Building a superpotential for a power plus a logarithm, one function at a time

In the continuum in three dimensions, H = −∇² + V(r) (ħ = 1, mass ½), with V(r) = r² − 4 ln r. Bound the lowest level E with ℓ = 0 and with ℓ = 1 by factorizing H. Errors are relative to the kinetic energy.

Bounds are rounded outwards (lower ones down, upper ones up). Errors come from the printed numbers, unless stated otherwise.

For ℓ = 0 and any φ(r), let A = d/dr − 1/r + φ. On reduced radial functions H = A†A + L, where L = V + φ′ + 2φ/r − φ², so E ≥ inf L (Barta), as A†A ≥ 0. If the solution of Au = 0 has a finite norm and energy, it gives the upper bound ⟨L⟩. Maximizing inf L is a convex problem. Of 33 candidate terms, each step adds the one that does best and can be rounded and proved in interval arithmetic, with near ties going to the shorter formula. A few of the others, picked by rank, are compared with it, using unrounded and uncertified optima. The tables give each step's bounds, L at a few radii, and the time to round and prove the lower bound. Errors are measured from the middle of the node count's interval.

1. Alone, r leaves an error of 69%. Using r/√(25 + r²) instead would make it 1.1 times as large, and using r/(25 + r²) instead would make it 1.2 times as large. With φ = 0.5r, L = 1.5 + 0.75r² − 4 ln r ≥ 1.538, tightest at r ≈ 1.6. Here u = r exp(−0.25r²).
2. Adding r/(1 + r²) removes 93% of the error. That gain would be 98% as large with r e^(−r), under 1% with e^(−r) and under 1% with a constant. With φ = 0.88r − 1.51r/(1 + r²), L = 2.64 + 0.2256r² − 4 ln r − 4.53/(1 + r²) + 2.6576r²/(1 + r²) + 0.7399r²/(1 + r²)² ≥ 2.107, tightest at r ≈ 2.1. Here u = r (1 + r²)^(0.755) exp(−0.44r²).
3. Adding r e^(−4r²) removes 60% of the error. That gain would be 70% as large with r/√(0.25 + r²), under 1% with e^(−r) and under 1% with 1/r. With φ = 0.89r − 1.576r/(1 + r²) − 0.53r e^(−4r²), L = 2.67 + 0.2079r² − 4 ln r − 4.728/(1 + r²) + 2.80528r²/(1 + r²) + 0.668224r²/(1 + r²)² − 1.59e^(−4r²) + 5.1834r²e^(−4r²) − 1.67056r²e^(−4r²)/(1 + r²) − 0.2809r²e^(−8r²) ≥ 2.132, tightest at r ≈ 1.1 and 2.2.
4. Adding r/√(0.25 + r²) removes 30% of the error. That gain would be 46% as large with r e^(−0.04r²). With φ = r − 0.9r/(1 + r²) − 0.43r e^(−4r²) − 0.5r/√(0.25 + r²), φ′ = 1 + 0.9(1 + r)(r − 1)/(1 + r²)² + 0.43(8r² − 1)e^(−4r²) − 1/(1 + 4r²)^(3/2) and L ≥ 2.137, tightest at r ≈ 0.50, 1.2 and 2.4.
5. Adding r/√(25 + r²) removes 52% of the error. That gain would be 66% as large with r/(25 + r²). With φ = 0.86r + 0.3r/(1 + r²) − 0.03r e^(−4r²) − 1.451r/√(0.25 + r²) + 1.941r/√(25 + r²), φ′ = 0.86 − 0.3(1 + r)(r − 1)/(1 + r²)² + 0.03(8r² − 1)e^(−4r²) − 2.902/(1 + 4r²)^(3/2) + 48.525/(25 + r²)^(3/2) and L ≥ 2.1431, tightest at r ≈ 1.4 and 2.3.

A validated node count gives 2.148730 < E < 2.148731, with a kinetic energy near 0.880.
step | lower | error | upper | error | L(0.4) | L(1) | L(1.6) | L(2.2) | L(3) | time
1 | 1.538 | 69% | 2.291 | 16% | 5.285 | 2.250 | 1.540 | 1.976 | 3.856 | 4 ms
2 | 2.107 | 4.7% | 2.1508 | 0.24% | 2.891 | 2.114 | 2.126 | 2.110 | 2.281 | 20 ms
3 | 2.132 | 1.9% | 2.14901 | 0.032% | 2.224 | 2.134 | 2.147 | 2.133 | 2.259 | 70 ms
4 | 2.137 | 1.3% | 2.14888 | 0.017% | 2.186 | 2.147 | 2.146 | 2.139 | 2.161 | 0.1 s
5 | 2.1431 | 0.64% | 2.14887 | 0.016% | 2.2306 | 2.1464 | 2.1435 | 2.1437 | 2.1591 | 0.1 s

Refitting without one term multiplies the final unrounded error by 6.5 (r), 1.2 (r/(1 + r²)), 1.0 (r e^(−4r²)), 2.6 (r/√(0.25 + r²)) and 1.9 (r/√(25 + r²)). At step 5 the dual optimum (uncertified), the lowest-energy distribution that these terms can't rule out, puts probabilities 0.109, 0.610 and 0.281 at r ≈ 0.626, 1.40 and 2.41. Its ⟨r⟩ ≈ 1.60 and ⟨V⟩ ≈ 1.26 compare with the true 1.60 and 1.27.

For ℓ = 1, L = V + φ′ + 4φ/r − φ².

1. Alone, r leaves an error of 23%. Using r/√(25 + r²) instead would make it 1.2 times as large, and using r/(25 + r²) instead would make it 1.4 times as large. With φ = 0.7r, L = 3.5 + 0.51r² − 4 ln r ≥ 2.76, tightest at r ≈ 2.0. Here u = r² exp(−0.35r²).
2. Adding r e^(−r) removes 96% of the error. That gain would be 97% as large with r/(1 + r²). With φ = 0.847r − 1.328r e^(−r), L = 4.235 + 0.282591r² − 4 ln r − 6.64e^(−r) + 1.328r e^(−r) + 2.249632r²e^(−r) − 1.763584r²e^(−2r) ≥ 3.137, tightest at r ≈ 1.2 and 2.3. Here u = r² exp(−0.4235r² − 1.328e^(−r) − 1.328r e^(−r)).
3. Adding r/√(0.25 + r²) removes 72% of the error. That gain would be 28% as large with r e^(−0.04r²). With φ = r − 0.38r e^(−r) − 0.5788r/√(0.25 + r²), L = 5 − 4 ln r − 2.894/√(0.25 + r²) + 1.1576r²/√(0.25 + r²) − 0.33500944r²/(0.25 + r²) + 0.5788r²/(0.25 + r²)^(3/2) − 1.9e^(−r) + 0.38r e^(−r) + 0.76r²e^(−r) − 0.439888r²e^(−r)/√(0.25 + r²) − 0.1444r²e^(−2r) ≥ 3.1487, tightest at r ≈ 1.1 and 2.2.

A validated node count gives 3.1532827 < E < 3.1532828, with a kinetic energy near 1.72.
step | lower | error | upper | error | L(0.6) | L(1.3) | L(1.8) | L(2.4) | L(3) | time
1 | 2.76 | 23% | 3.202 | 2.8% | 5.73 | 3.31 | 2.80 | 2.94 | 3.70 | 4 ms
2 | 3.137 | 0.95% | 3.15355 | 0.016% | 3.426 | 3.139 | 3.146 | 3.140 | 3.220 | 30 ms
3 | 3.1487 | 0.27% | 3.153305 | 0.0013% | 3.2167 | 3.1508 | 3.1511 | 3.1496 | 3.1734 | 70 ms

At step 2 the dual optimum (uncertified), the lowest-energy distribution that these terms can't rule out, puts probabilities 0.3905 and 0.6095 at r ≈ 1.207 and 2.276. Its ⟨r⟩ ≈ 1.86 and ⟨V⟩ ≈ 1.43 compare with the true 1.85 and 1.43.

These factorizations alone put the excitation energy between 0.999 and 1.011.